Raising a 2-RDM bound without knowing the answer: 10 electrons in 8 orbitals of [H₃C···H···OCH₃]⁻ with H1 1.09 Å from C2 and 2.25 Å from O

The reacting complex [H₃C···H···OCH₃]⁻, with H1 1.09 Å from C2 and 2.25 Å from O, in a straight line. Bond lengths in Å: C2–H3, C2–H4, C2–H5 1.08. We keep 10 electrons in 8 localized RHF/cc-pVDZ orbitals, and freeze the other 18. Filled in the mean field: 1 = σ(C2–H3), 2 = σ(C2–H4), 3 = σ(C2–H5), 4 = σ(H1–C2), 5 = p(O). Empty: 6 = σ*(C2–H4), 7 = σ*(C2–H5), 8 = σ*(C2–H3).

H = Σ h_pq E_pq + ½ Σ (pq|rs)(E_pq E_rs − δ_qr E_ps), where E_pq = a_p†a_q + b_p†b_q, and a and b annihilate up and down electrons. Our bounds are for this finite model, defined by these rounded integrals, with h_pq = h_qp, (pq|rs) = (qp|rs) = (rs|pq) and all others zero. Repulsion integrals under 15 were replaced by their mean field. All energies are in millihartree.
h11 = −3836, h22 = −3837, h33 = −3837, h44 = −3949, h55 = −2069, h66 = −3050, h77 = −3050, h88 = −3050, h12 = −146, h13 = −146, h14 = −141, h16 = −58, h17 = −58, h18 = −511, h23 = −146, h24 = −141, h25 = −1, h26 = −511, h27 = −58, h28 = −58, h34 = −141, h35 = 1, h36 = −58, h37 = −511, h38 = −58, h46 = 8, h47 = 8, h48 = 8, h67 = 91, h68 = 91, h78 = 91
(11|11) = 687, (11|22) = 400, (11|33) = 400, (11|44) = 411, (11|55) = 141, (11|66) = 415, (11|77) = 415, (11|88) = 627, (22|22) = 687, (22|33) = 400, (22|44) = 411, (22|55) = 142, (22|66) = 627, (22|77) = 415, (22|88) = 416, (33|33) = 687, (33|44) = 411, (33|55) = 142, (33|66) = 415, (33|77) = 627, (33|88) = 416, (44|44) = 694, (44|55) = 195, (44|66) = 428, (44|77) = 428, (44|88) = 428, (55|55) = 720, (55|66) = 143, (55|77) = 143, (55|88) = 142, (66|66) = 625, (66|77) = 432, (66|88) = 432, (77|77) = 625, (77|88) = 432, (88|88) = 625
(12|12) = 16, (13|13) = 16, (14|14) = 18, (16|16) = 20, (17|17) = 20, (18|18) = 151, (23|23) = 16, (24|24) = 18, (26|26) = 151, (27|27) = 20, (28|28) = 20, (34|34) = 18, (36|36) = 20, (37|37) = 151, (38|38) = 20, (46|46) = 22, (47|47) = 22, (48|48) = 22, (67|67) = 22, (68|68) = 22, (78|78) = 22
(11|12) = 20, (11|13) = 20, (11|14) = 17, (11|26) = 92, (11|28) = 29, (11|37) = 92, (11|38) = 29, (11|46) = −16, (11|47) = −16, (11|48) = 28, (11|67) = −25, (22|12) = 20, (22|16) = 29, (22|18) = 92, (22|23) = 20, (22|24) = 17, (22|36) = 29, (22|37) = 92, (22|46) = 28, (22|47) = −16, (22|48) = −16, (22|78) = −25, (33|13) = 20, (33|17) = 29, (33|18) = 92, (33|23) = 20, (33|26) = 92, (33|27) = 29, (33|34) = 17, (33|46) = −16, (33|47) = 28, (33|48) = −16, (33|68) = −25, (44|14) = 24, (44|18) = 96, (44|24) = 24, (44|26) = 96, (44|34) = 24, (44|37) = 96, (44|67) = −26, (44|68) = −26, (44|78) = −26, (66|16) = 20, (66|18) = 100, (66|36) = 20, (66|37) = 100, (66|46) = 19, (66|78) = −20, (77|17) = 20, (77|18) = 100, (77|26) = 100, (77|27) = 20, (77|47) = 19, (77|68) = −20, (88|26) = 100, (88|28) = 20, (88|37) = 100, (88|38) = 20, (88|48) = 19, (88|67) = −20
(12|16) = 16, (12|28) = 16, (13|17) = 16, (13|38) = 16, (14|48) = 17, (16|68) = 18, (17|78) = 18, (18|26) = 39, (18|37) = 39, (23|27) = 16, (23|36) = 16, (24|46) = 17, (26|37) = 39, (27|67) = 18, (28|68) = 18, (34|47) = 17, (36|67) = 18, (38|78) = 18

We want a good lower bound on the energy E of the lowest singlet, and will compare with a trial state only at the end. The variational 2-RDM (two-electron reduced density matrix) lower bound, or bootstrap, is a semidefinite program. Its unknowns are the one- and two-body moments (expectation values), and it minimizes ⟨H⟩ under conditions that the true state meets. The moments that it finds, the minimizer, need not be those of any state. They can be taken real, and averaged over spin rotations. We start with the sum rules ⟨N⟩ = 10, ⟨E_pq N⟩ = 10⟨E_pq⟩ and ⟨S²⟩ = 0, and with ⟨O†O⟩ ≥ 0 for every O that removes two electrons (the P condition), adds two (Q) or moves one (G). At each step we try further conditions, going on to larger ones, up to a limit, if none gains much. We shortlist them by their results, and from that list keep the cheapest that gains at least half as much as the best.

For orbital 1, say, α1 = a1†a1, β1 = b1†b1, α1′ = 1 − α1, n1 = E11, m1 = 2 − n1, S1 is its spin, and z1, s1 and d1 project on zero, single and double occupation. Numbers are computed in floating point unless they are called proved. Proved bounds are rounded outwards. Unproved energies and gains can be off by 1 in their last digit, as we round them so that they add up. Working uses the printed numbers, an expectation value given without working uses the unrounded moments, and a 0 may be a small number rounded.

Step 1. P, Q and G give −19624.403. We show a few of the moments, rounded, in units of 10⁻⁴.
moment | meaning | minimizer
n6 | electrons in σ*(C2–H4) | 199
n7 | electrons in σ*(C2–H5) | 199
n8 | electrons in σ*(C2–H3) | 197
m2n6 | holes in σ(C2–H4) times electrons in σ*(C2–H4) | 371
m3n7 | holes in σ(C2–H5) times electrons in σ*(C2–H5) | 371
m1n8 | holes in σ(C2–H3) times electrons in σ*(C2–H3) | 368
S1·S8 | spin correlation of σ(C2–H3) and σ*(C2–H3) | −10
S2·S6 | spin correlation of σ(C2–H4) and σ*(C2–H4) | −10
S3·S7 | spin correlation of σ(C2–H5) and σ*(C2–H5) | −10
E62² | a pair from σ(C2–H4) to σ*(C2–H4) | −1788
E73² | a pair from σ(C2–H5) to σ*(C2–H5) | −1788
E81² | a pair from σ(C2–H3) to σ*(C2–H3) | −1783

Erdahl's T1 condition is ⟨O†O + OO†⟩ ≥ 0 for any sum O of products of three annihilators. The three-body terms cancel. T2 is like T1, but for products of a creator followed by two annihilators. The negative eigenvalues of the whole T1 matrix, over spin orbitals, add up to −582 in those units, with most weight on products of the orbitals 128 (5%), 138 (5%), 126 (5%) and 137 (5%). Those of T2 add up to −3327, led by 6†18 (3%), 7†18 (3%), 8†26 (3%) and 8†37 (3%).

To find the numbered tests, we scan thousands of simple inequalities at the minimizer, and pick a few that it breaks, favouring short ones with a large estimated gain.

(1) This tests the amplitude for moving a pair from σ*(C2–H4) to σ*(C2–H5) with the T1 operators u = a3a7b7, v = a3a6b6 and w = a3a8b8, writing (u,v) for ⟨u†v + vu†⟩.
(u,u) = ⟨α3α7β7 + α3′α7′β7′⟩ = ⟨½ m3 + d7 − ½ m3n7⟩ = ½(194) + 92 − ½(371) = 3.5
(v,v) = ⟨α3α6β6 + α3′α6′β6′⟩ = ⟨½ m3 + d6 − ½ m3n6⟩ = ½(194) + 92 − ½(75) = 151.5
(w,w) = ⟨α3α8β8 + α3′α8′β8′⟩ = ⟨½ m3 + d8 − ½ m3n8⟩ = ½(194) + 92 − ½(77) = 150.5
(u,v) = ⟨a7†b7†b6a6⟩ = ⟨½ E76²⟩ = ½(84) = 42
(u,w) = ⟨a8†b8†b7a7⟩ = ⟨½ E87²⟩ = ½(84) = 42
(v,w) = ⟨a8†b8†b6a6⟩ = ⟨½ E86²⟩ = ½(84) = 42
For O = 6u − v − w, (O,O) = 36(3.5) + 151.5 + 150.5 − 12(42) − 12(42) + 2(42) = −496, which is impossible.

(2) This tests the amplitude for moving a pair from σ(C2–H3) to σ(C2–H4) with the T2 operators u = b2†a1a8, v = b8†a6a8 and w = b1†a2a8.
(u,u) = ⟨α1β2′α8 + α1′β2α8′⟩ = ⟨½ m1 − ¼ m1m2 − ¼ m1n8 + ¼ m2n8 + ⅓ S1·S2 + ⅓ S1·S8 + ⅓ S2·S8⟩ = ½(193) − ¼(71) − ¼(368) + ¼(77) + ⅓(−1) + ⅓(−10) + ⅓(0) ≈ 2.3
(v,v) = ⟨α6α8β8′ + α6′α8′β8⟩ = ⟨½ n8 − d8 + ⅔ S6·S8⟩ = ½(197) − 92 + ⅔(0) = 6.5
(w,w) = ⟨β1′α2α8 + β1α2′α8′⟩ = ⟨½ m2 − ¼ m1m2 + ¼ m1n8 − ¼ m2n8 + ⅓ S1·S2 + ⅓ S1·S8 + ⅓ S2·S8⟩ = ½(194) − ¼(71) + ¼(368) − ¼(77) + ⅓(−1) + ⅓(−10) + ⅓(0) ≈ 148
(u,v) = ⟨−a1†b8†b2a6⟩ = ⟨−⅙ E12E86 − ⅓ E82E16⟩ = −⅙(−6) − ⅓(−5) ≈ 2.7
(u,w) = ⟨−a2†b2†b1a1⟩ = ⟨−½ E21²⟩ = −½(78) = −39
(v,w) = ⟨−a2†b8†b1a6⟩ = ⟨−⅙ E21E86 − ⅓ E81E26⟩ = −⅙(−62) − ⅓(136) = −35
For O = 5u + 3v + 2w, (O,O) = 25(2.3) + 9(6.5) + 4(148) + 30(2.7) + 20(−39) + 12(−35) = −411, which is impossible.

Braces limit O to some orbitals. Three sets in braces give the orbitals for each of O's three factors. Doublet or quartet limits O to that spin. We can ask that a few orbitals have a positive reduced density matrix, with only the electron numbers and spins that the other orbitals can complete. Its higher moments are new unknowns, shared with any other condition on those orbitals.
A condition's cost is its number of Lagrange multipliers: one for an equation or inequality, and r(r + 1)/2 for each spin block with r rows, which makes 6304 for P, Q and G. Its least eigenvalue is that of its matrix at the current minimizer, in the moments' units, with a row for each distinct product of operators. Its gain is the rise in the bound when we add it and solve again. A density matrix has a row for each allowed state. Higher moments are chosen to make the least eigenvalue as large as possible, even where kept conditions share them.
To search for good orbitals for a type of condition, we estimate the gains of many choices, solve with up to three of the most promising, and list the best. Other candidates may just take the orbitals of a numbered test. In all we solve with 10 conditions, and list 6.
condition | cost | least eigenvalue | gain
(2) with any coefficients | 6 | −11 | 0.089
density matrix of {1,3,7} | 105 | −0.98 | 0.240
T2 on {7,8}†{1,3}{7,8} | 172 | −15 | 0.148
T1 on {3,6,7,8} | 220 | −14 | 0.386
T2 on {2,3,6} | 423 | −9.0 | 0.087
doublet T1 on {3,6}{1,2,3,7}{1,2,6,7} | 528 | −17 | 0.573
We keep T1 on {3,6,7,8}, and the bound rises to −19624.017.

Step 2. The unit is now 10⁻⁵. From here on we mostly pick moments that have changed a lot, or that a test below depends on.
moment | meaning | last minimizer | minimizer
d8 | σ*(C2–H3) doubly occupied | 919 | 902
n7 | electrons in σ*(C2–H5) | 1987 | 1984
S2·S3 | spin correlation of σ(C2–H4) and σ(C2–H5) | −5 | −23
S3·S7 | spin correlation of σ(C2–H5) and σ*(C2–H5) | −97 | −132
E74² | a pair from σ(H1–C2) to σ*(C2–H5) | −2663 | −3213

The negative eigenvalues of T1 add up to −5983, led by 268 (6%), 168 (6%), 138 (6%) and 267 (6%). Those of T2 add up to −31465, led by 1†26 (3%), 2†18 (3%), 6†18 (3%) and 8†26 (3%).

(3) The spin of σ(C2–H5) can couple to σ*(C2–H5) only while that holds one electron, and S3·S7 is −¾ in a singlet and ¼ in a triplet. So S3·S7 ≥ −¾ s7.
⟨¾ s7 + S3·S7⟩ = ¾(159) + (−132) = −12.75, which is impossible.

(4) This tests the amplitude for moving a pair from σ*(C2–H4) to σ*(C2–H3) with the T1 operators u = a1a8b8, v = a1a6b6 and w = a1a7b7.
(u,u) = ⟨α1α8β8 + α1′α8′β8′⟩ = ⟨½ m1 + d8 − ½ m1n8⟩ = ½(1921) + 902 − ½(3648) = 38.5
(v,v) = ⟨α1α6β6 + α1′α6′β6′⟩ = ⟨½ m1 + d6 − ½ m1n6⟩ = ½(1921) + 908 − ½(783) = 1477
(w,w) = ⟨α1α7β7 + α1′α7′β7′⟩ = ⟨½ m1 + d7 − ½ m1n7⟩ = ½(1921) + 913 − ½(889) = 1429
(u,v) = ⟨a8†b8†b6a6⟩ = ⟨½ E86²⟩ = ½(821) = 410.5
(u,w) = ⟨a8†b8†b7a7⟩ = ⟨½ E87²⟩ = ½(542) = 271
(v,w) = ⟨a7†b7†b6a6⟩ = ⟨½ E76²⟩ = ½(546) = 273
For O = 6u − v − w, (O,O) = 36(38.5) + 1477 + 1429 − 12(410.5) − 12(271) + 2(273) = −3340, which is impossible.

We solve with 11 conditions, and list 7.
condition | cost | least eigenvalue | gain
(4) alone | 1 | – | 0.186
density matrix of {3,7} | 15 | −2.2 | 0.012
density matrix of {1,2,8} | 105 | −11 | 0.257
doublet T1 on {1,8}{1,2,4}{2,4,8} | 171 | −90 | 0.227
T1 on {1,6,7,8} | 220 | −112 | 0.265
T2 on {1,2,8} | 423 | −99 | 0.128
T1 on {2,6,8}{1,2,3,8}{1,3,6,8} | 796 | −168 | 0.553
We keep T1 on {2,6,8}{1,2,3,8}{1,3,6,8}, and the bound rises to −19623.464.

Step 3.
moment | meaning | last minimizer | minimizer
n7 | electrons in σ*(C2–H5) | 1984 | 1957
m1m2 | holes in σ(C2–H3) times holes in σ(C2–H4) | 775 | 479
m2n8 | holes in σ(C2–H4) times electrons in σ*(C2–H3) | 788 | 528
S3·S7 | spin correlation of σ(C2–H5) and σ*(C2–H5) | −132 | −135
E64² | a pair from σ(H1–C2) to σ*(C2–H4) | −2621 | −3120

The negative eigenvalues of T1 add up to −3932, led by 237 (8%), 137 (8%), 178 (7%) and 236 (7%). Those of T2 add up to −19102, led by 6†37 (3%), 8†37 (3%), 7†26 (3%) and 7†18 (3%).

(5) An odd number of electrons in σ(C2–H5) and p(O) leaves a net spin. With Y = m3 + m5 − 1 and T = S3 + S5 + 2 S7, Y + 2Tz is odd, so its square is at least 1, and averaging over rotations gives 3Y² + 4T² ≥ 3.
⟨Y²⟩ = ⟨1 − m3 − m5 + 2 z3 + 2 z5 + 2 m3m5⟩ = 100000 − 1911 − 0 + 2(827) + 2(0) + 2(0) = 99743
⟨T²⟩ = ⟨¾ s3 + ¾ s5 + 3 s7 + 2 S3·S5 + 4 S3·S7 + 4 S5·S7⟩ = ¾(257) + ¾(0) + 3(163) + 2(0) + 4(−135) + 4(0) ≈ 142
⟨3Y² + 4T² − 3⟩ = 3(99743) + 4(142) − 300000 = −203, which is impossible.

T2′ extends T2 by letting each of its two squares add its own single annihilators, on any of the same orbitals, to O.
We solve with 18 conditions, and list 10.
condition | cost | least eigenvalue | gain
(5) alone | 1 | – | 0.014
density matrix of {3,5,7} | 105 | −0.53 | 0.015
T2 on {1,4,8} | 423 | −21 | 0.046
T2′ on {1,4,8} | 606 | −25 | 0.048
T1 on {1,2,3,4,7} | 875 | −69 | 0.201
T1 on {1,3}{7,8}{1,2,3,4,6,7} | 877 | −146 | 0.116
density matrix of {2,3,4,6} | 902 | −1.3 | 0.150
doublet T1 on {1,6,7}{1,7,8}{1,3,4,8} | 990 | −131 | 0.084
T2 on {6,7,8}†{1,2,3}{6,7,8} | 1863 | −180 | 0.331
T2 on {1,3,4,8} | 2380 | −33 | 0.087
We keep T1 on {1,2,3,4,7}, and the bound rises to −19623.263.

Step 4.
moment | meaning | last minimizer | minimizer
z1 | σ(C2–H3) empty | 836 | 828
n6n8 | electrons in σ*(C2–H4) times electrons in σ*(C2–H3) | 543 | 674
S3·S8 | spin correlation of σ(C2–H5) and σ*(C2–H3) | −23 | 0
E84² | a pair from σ(H1–C2) to σ*(C2–H3) | −2900 | −3111
E87m2 | an electron from σ*(C2–H5) to σ*(C2–H3), times holes in σ(C2–H4) | −213 | −280

The negative eigenvalues of T1 add up to −3134, led by 236 (7%), 138 (7%), 178 (7%) and 267 (7%). Those of T2 add up to −16156, led by 7†26 (3%), 7†18 (3%), 6†26 (2%) and 7†37 (2%).

(6) This tests the amplitude for moving a pair from σ*(C2–H4) to σ*(C2–H3) with the T2 operators u = b6†a2a6, v = b8†a2a6, w = b7†a2a6 and x = b6†a2a8.
(u,u) = ⟨α2α6β6′ + α2′α6′β6⟩ = ⟨½ n6 − d6 + ⅔ S2·S6⟩ = 6
(v,v) = ⟨α2α6β8′ + α2′α6′β8⟩ = ⟨½ n6 − ¼ m2n6 + ¼ m2n8 − ¼ n6n8 + ⅓ S2·S6 + ⅓ S2·S8 + ⅓ S6·S8⟩ = 26
(w,w) = ⟨α2α6β7′ + α2′α6′β7⟩ = ⟨½ n6 − ¼ m2n6 + ¼ m2n7 − ¼ n6n7 + ⅓ S2·S6 + ⅓ S2·S7 + ⅓ S6·S7⟩ = 40
(x,x) = ⟨α2β6′α8 + α2′β6α8′⟩ = ⟨½ n8 + ¼ m2n6 − ¼ m2n8 − ¼ n6n8 + ⅓ S2·S6 + ⅓ S2·S8 + ⅓ S6·S8⟩ = 1479
(u,v) = ⟨b8†b6α2′ − b8†b6α6⟩ = ⟨−½ n6E86 + ⅓ E86m2 − ⅙ E82E26⟩ = 5
(u,w) = ⟨b7†b6α2′ − b7†b6α6⟩ = ⟨−½ n6E76 + ⅓ E76m2 − ⅙ E72E26⟩ = 31
(u,x) = ⟨a8†a6 − a8†a6α2′ − a8†a6β6⟩ = ⟨½ E86 − ½ n6E86 − ⅙ E86m2 − ⅙ E82E26⟩ = 3
(v,w) = ⟨b8†b7α2′ − b8†b7α6⟩ = ⟨⅓ E87m2 − ⅓ E87n6 − ⅙ E82E27 − ⅙ E67E86⟩ = −30
(v,x) = ⟨−a8†b8†b6a6⟩ = ⟨−½ E86²⟩ = −214
(w,x) = ⟨−a8†b7†b6a6⟩ = ⟨−½ E76E86⟩ = 29
For O = 8u − 8v − 6w − x, (O,O) = 64(6) + 64(26) + 36(40) + 1479 − 128(5) − 96(31) − 16(3) + 96(−30) + 16(−214) + 12(29) = −4653, which is impossible.

(7) This tests the amplitude for moving a pair from σ(C2–H3) to σ(C2–H5) with the T1 operators u = a1b1a8, v = a2b2a8, w = a3b3a8 and x = a4b4a8.
(u,u) = ⟨α1β1α8 + α1′β1′α8′⟩ = ⟨½ n8 + z1 − ½ m1n8⟩ = 43
(v,v) = ⟨α2β2α8 + α2′β2′α8′⟩ = ⟨½ n8 + z2 − ½ m2n8⟩ = 1495
(w,w) = ⟨α3β3α8 + α3′β3′α8′⟩ = ⟨½ n8 + z3 − ½ m3n8⟩ = 1457
(x,x) = ⟨α4β4α8 + α4′β4′α8′⟩ = ⟨½ n8 + z4 − ½ m4n8⟩ = 907
(u,v) = ⟨a2†b2†b1a1⟩ = ⟨½ E21²⟩ = 181
(u,w) = ⟨a3†b3†b1a1⟩ = ⟨½ E31²⟩ = 186
(u,x) = ⟨a4†b4†b1a1⟩ = ⟨½ E41²⟩ = 168
(v,w) = ⟨a3†b3†b2a2⟩ = ⟨½ E32²⟩ = 181
(v,x) = ⟨a4†b4†b2a2⟩ = ⟨½ E42²⟩ = 173
(w,x) = ⟨a4†b4†b3a3⟩ = ⟨½ E43²⟩ = 143
For O = 10u − v − w − x, (O,O) = 100(43) + 1495 + 1457 + 907 − 20(181) − 20(186) − 20(168) + 2(181) + 2(173) + 2(143) = −1547, which is impossible.

We solve with 9 conditions, and list 7.
condition | cost | least eigenvalue | gain
(7) alone | 1 | – | 0.042
(6) with any coefficients | 10 | −29 | 0.018
T1 on {8}{1,2,3,4}{1,2,3,4} | 157 | −19 | 0.053
density matrix of {1,3,4,8} | 902 | −1.1 | 0.123
T2 on {6,7,8}†{1,2,3}{6,7,8} | 1863 | −122 | 0.246
T2′ on {1,3,4,7,8}†{7,8}{1,3,7} | 2470 | −131 | 0.045
T1 on {1,2,7,8}{1,3,6,7,8}{2,3,6,7,8} | 2556 | −145 | 0.245
We keep the density matrix of {1,3,4,8}, and the bound rises to −19623.140.

Step 5. The unit is now 10⁻⁴.
moment | meaning | last minimizer | minimizer
m2n7 | holes in σ(C2–H4) times electrons in σ*(C2–H5) | 69 | 66
m3n8 | holes in σ(C2–H5) times electrons in σ*(C2–H3) | 66 | 53
n7n8 | electrons in σ*(C2–H5) times electrons in σ*(C2–H3) | 69 | 55
E82² | a pair from σ(C2–H4) to σ*(C2–H3) | −186 | −220
E87n6 | an electron from σ*(C2–H5) to σ*(C2–H3), times electrons in σ*(C2–H4) | −16 | −10

The negative eigenvalues of T2 add up to −1396, led by 7†26 (3%), 7†18 (3%), 6†37 (3%) and 6†26 (2%).

(8) This tests the amplitude for moving an electron from σ*(C2–H4) to σ*(C2–H5) with the T2 operators u = b7†a2a6, v = b6†a2a6, w = b8†a2a6 and x = b6†a2a7.
(u,u) = ⟨α2α6β7′ + α2′α6′β7⟩ = ⟨½ n6 − ¼ m2n6 + ¼ m2n7 − ¼ n6n7 + ⅓ S2·S6 + ⅓ S2·S7 + ⅓ S6·S7⟩ = 4
(v,v) = ⟨α2α6β6′ + α2′α6′β6⟩ = ⟨½ n6 − d6 + ⅔ S2·S6⟩ = 1
(w,w) = ⟨α2α6β8′ + α2′α6′β8⟩ = ⟨½ n6 − ¼ m2n6 + ¼ m2n8 − ¼ n6n8 + ⅓ S2·S6 + ⅓ S2·S8 + ⅓ S6·S8⟩ = 5
(x,x) = ⟨α2β6′α7 + α2′β6α7′⟩ = ⟨½ n7 + ¼ m2n6 − ¼ m2n7 − ¼ n6n7 + ⅓ S2·S6 + ⅓ S2·S7 + ⅓ S6·S7⟩ = 146
(u,v) = ⟨b7†b6α2′ − b7†b6α6⟩ = ⟨−½ n6E76 + ⅓ E76m2 − ⅙ E72E26⟩ = 4
(u,w) = ⟨b8†b7α2′ − b8†b7α6⟩ = ⟨⅓ E87m2 − ⅓ E87n6 − ⅙ E82E27 − ⅙ E67E86⟩ = −4
(u,x) = ⟨−a7†b7†b6a6⟩ = ⟨−½ E76²⟩ = −21
(v,w) = ⟨b8†b6α2′ − b8†b6α6⟩ = ⟨−½ n6E86 + ⅓ E86m2 − ⅙ E82E26⟩ = 0
(v,x) = ⟨a7†a6 − a7†a6α2′ − a7†a6β6⟩ = ⟨½ E76 − ½ n6E76 − ⅙ E76m2 − ⅙ E72E26⟩ = −3
(w,x) = ⟨−a7†b8†b6a6⟩ = ⟨−½ E76E86⟩ = 3
For O = 8u − 7v + 4w + x, (O,O) = 64(4) + 49(1) + 16(5) + 146 − 112(4) + 64(−4) + 16(−21) − 56(0) − 14(−3) + 8(3) = −443, which is impossible.

Three-positivity is ⟨O†O⟩ ≥ 0 for every O with terms of degree one and three, with the three-body moments as new unknowns.
We solve with 8 conditions, and list 5.
condition | cost | least eigenvalue | gain
three-positivity on {2,4,6} | 1094 | −1.6 | 0.025
T2 on {6,7,8}†{1,2,3}{6,7,8} | 1863 | −12 | 0.209
T2 on {1,2,4,6} | 2380 | −2.4 | 0.048
T2 on {2,6,7,8} | 2380 | −6.2 | 0.045
T2 on {2,6,7,8}†{6,8}{1,2,3,4,6} | 3592 | −5.3 | 0.183
We keep T2 on {6,7,8}†{1,2,3}{6,7,8}, and the bound rises to −19622.931.

Step 6.
moment | meaning | last minimizer | minimizer
m2 | holes in σ(C2–H4) | 190 | 187
m1n6 | holes in σ(C2–H3) times electrons in σ*(C2–H4) | 55 | 26
m2n7 | holes in σ(C2–H4) times electrons in σ*(C2–H5) | 66 | 28
n6n7 | electrons in σ*(C2–H4) times electrons in σ*(C2–H5) | 69 | 28
E81E62 | electrons from σ(C2–H3) to σ*(C2–H3) and from σ(C2–H4) to σ*(C2–H4) | −650 | −663

The negative eigenvalues of T1 add up to −92, led by 267 (7%), 237 (6%), 367 (6%) and 268 (6%). Those of T2 add up to −635, led by 2†26 (3%), 4†23 (3%), 1†26 (3%) and 6†26 (2%).

(9) This tests the amplitude for moving a pair from σ(C2–H3) to σ(C2–H4) with the T2 operators u = b1†a2a6, v = b6†a2a6, w = b1†a2a4 and x = b2†a1a6.
(u,u) = ⟨β1′α2α6 + β1α2′α6′⟩ = ⟨½ m2 − ¼ m1m2 + ¼ m1n6 − ¼ m2n6 + ⅓ S1·S2 + ⅓ S1·S6 + ⅓ S2·S6⟩ = 2
(v,v) = ⟨α2α6β6′ + α2′α6′β6⟩ = ⟨½ n6 − d6 + ⅔ S2·S6⟩ = 1
(w,w) = ⟨β1′α2α4 + β1α2′α4′⟩ = ⟨½ m1 − ¼ m1m2 − ¼ m1m4 + ¼ m2m4 + ⅓ S1·S2 + ⅓ S1·S4 + ⅓ S2·S4⟩ = 88
(x,x) = ⟨α1β2′α6 + α1′β2α6′⟩ = ⟨½ m1 − ¼ m1m2 − ¼ m1n6 + ¼ m2n6 + ⅓ S1·S2 + ⅓ S1·S6 + ⅓ S2·S6⟩ = 162
(u,v) = ⟨b6†b1α2′ − b6†b1α6⟩ = ⟨−½ E61n6 + ⅓ E61m2 − ⅙ E62E21⟩ = 1
(u,w) = ⟨a6†a4β1′ − a6†a4α2′⟩ = ⟨⅓ E64m1 − ⅙ E64m2 − ⅙ E61E14 − ⅙ E62E24⟩ = −7
(u,x) = ⟨−a2†b2†b1a1⟩ = ⟨−½ E21²⟩ = −19
(v,w) = ⟨−a4†b6†b1a6⟩ = ⟨−⅙ E41n6 − ⅓ E61E46⟩ = 0
(v,x) = ⟨−a1†b6†b2a2⟩ = ⟨−½ E12E62⟩ = 0
(w,x) = 0
For O = 9u − 5v + w + x, (O,O) = 81(2) + 25(1) + 88 + 162 − 90(1) + 18(−7) + 18(−19) − 10(0) − 10(0) + 2(0) = −121, which is impossible.

We solve with 9 conditions, and list 6.
condition | cost | least eigenvalue | gain
(9) alone | 1 | – | 0.004
T2 on {1,2,6}†{1,2}{4,6} | 378 | −1.3 | 0.006
T2 on {1,3,4,7} | 2380 | −1.7 | 0.025
T2 on {2,6,7,8}†{6,8}{1,2,3,4,6} | 3592 | −1.1 | 0.017
T2′ on {1,2,3,4,6}†{2,6}{1,2,3,4} | 4285 | −4.4 | 0.112
doublet T1 on {4,6,7,8}{1,2,3,4,7,8}{1,2,3,6,7,8} | 5460 | −4.9 | 0.265
The last addition has cut the gain of T2 on {2,6,7,8}†{6,8}{1,2,3,4,6} from 0.183 to 0.017. We keep doublet T1 on {4,6,7,8}{1,2,3,4,7,8}{1,2,3,6,7,8}, and the bound rises to −19622.666.

Step 7.
moment | meaning | last minimizer | minimizer
m2m4 | holes in σ(C2–H4) times holes in σ(H1–C2) | 11 | 6
m3m4 | holes in σ(C2–H5) times holes in σ(H1–C2) | 10 | 5
m4n6 | holes in σ(H1–C2) times electrons in σ*(C2–H4) | 20 | 12
E62² | a pair from σ(C2–H4) to σ*(C2–H4) | −1767 | −1772
E81E26 | electrons from σ(C2–H3) to σ*(C2–H3) and from σ*(C2–H4) to σ(C2–H4) | 138 | 136

The negative eigenvalues of T1 add up to −15, led by 266 (18%), 188 (18%), 377 (13%) and 267 (8%). Those of T2 add up to −215, led by 2†26 (5%), 1†18 (4%), 3†37 (4%) and 6†26 (3%).

We solve with 9 conditions, and list 6.
condition | cost | least eigenvalue | gain
density matrix of {1,2,3,6} | 902 | −0.04 | 0.037
three-positivity on {2,4,6} | 1094 | −0.12 | 0.001
T2 on {1,2,3,6,8}†{1,2}{1,6,8} | 1865 | −0.53 | 0.003
T2′ on {1,2,3,4,6} | 10455 | −2.1 | 0.085
all of T1 | 15792 | −2.1 | 0.200
T2 on {1,2,3,4,6,8}†{1,2,3,4}{1,2,6,8} | 17277 | −2.0 | 0.123
We keep all of T1, and the bound rises to −19622.466.

We stop here, at our limit of seven steps.

How much is still missing? The bound has risen by 1.937, while the sum of T2's negative eigenvalues, in units of 10⁻⁴, has gone from −3327 to −183. But that sum can't see what T2 itself misses, so a small one doesn't mean a small gap. To know, we need an upper bound.
A configuration lists the number of electrons in each orbital. The upper bound comes from a trial state, here the lowest singlet eigenvector, at −19621.953. Its main configurations, with their weights rounded down, are 22222000 97.2%, 20222200 0.76%, 22022020 0.76%, 02222002 0.75%, 21122110 0.09%, 11222101 0.09%. So the gap was 2.450 and is now 0.513, with 79% of it closed.

These seven additions cost 25908. Leaving out each addition in turn would lose 0.000, 0.000, 0.000, 0.020, 0.026, 0.000 and 0.200. So doublet T1 on {4,6,7,8}{1,2,3,4,7,8}{1,2,3,6,7,8}, for one, could now be dropped. For comparison, P, Q and G would leave 0.568 with all of T1 at a cost of 15792, or 0.027 with all of T2′ at a cost of 164856.

For the conditions that we kept, the Lagrange multipliers write H as a constant plus terms with nonnegative expectation values (a sum-of-squares certificate, too long to print). Rounding them and the trial state, checking in exact arithmetic and rounding the result outwards proves −19622.466 ≤ E ≤ −19621.952.
Evaluating the certificate in the trial state shows where the remaining gap is, rounded so as to add up: 0.044 in Q, 0.263 in G, 0.015 in the density matrix of {1,3,4,8}, 0.057 in T2 on {6,7,8}†{1,2,3}{6,7,8} and 0.134 in all of T1. The other conditions have under 0.001 each.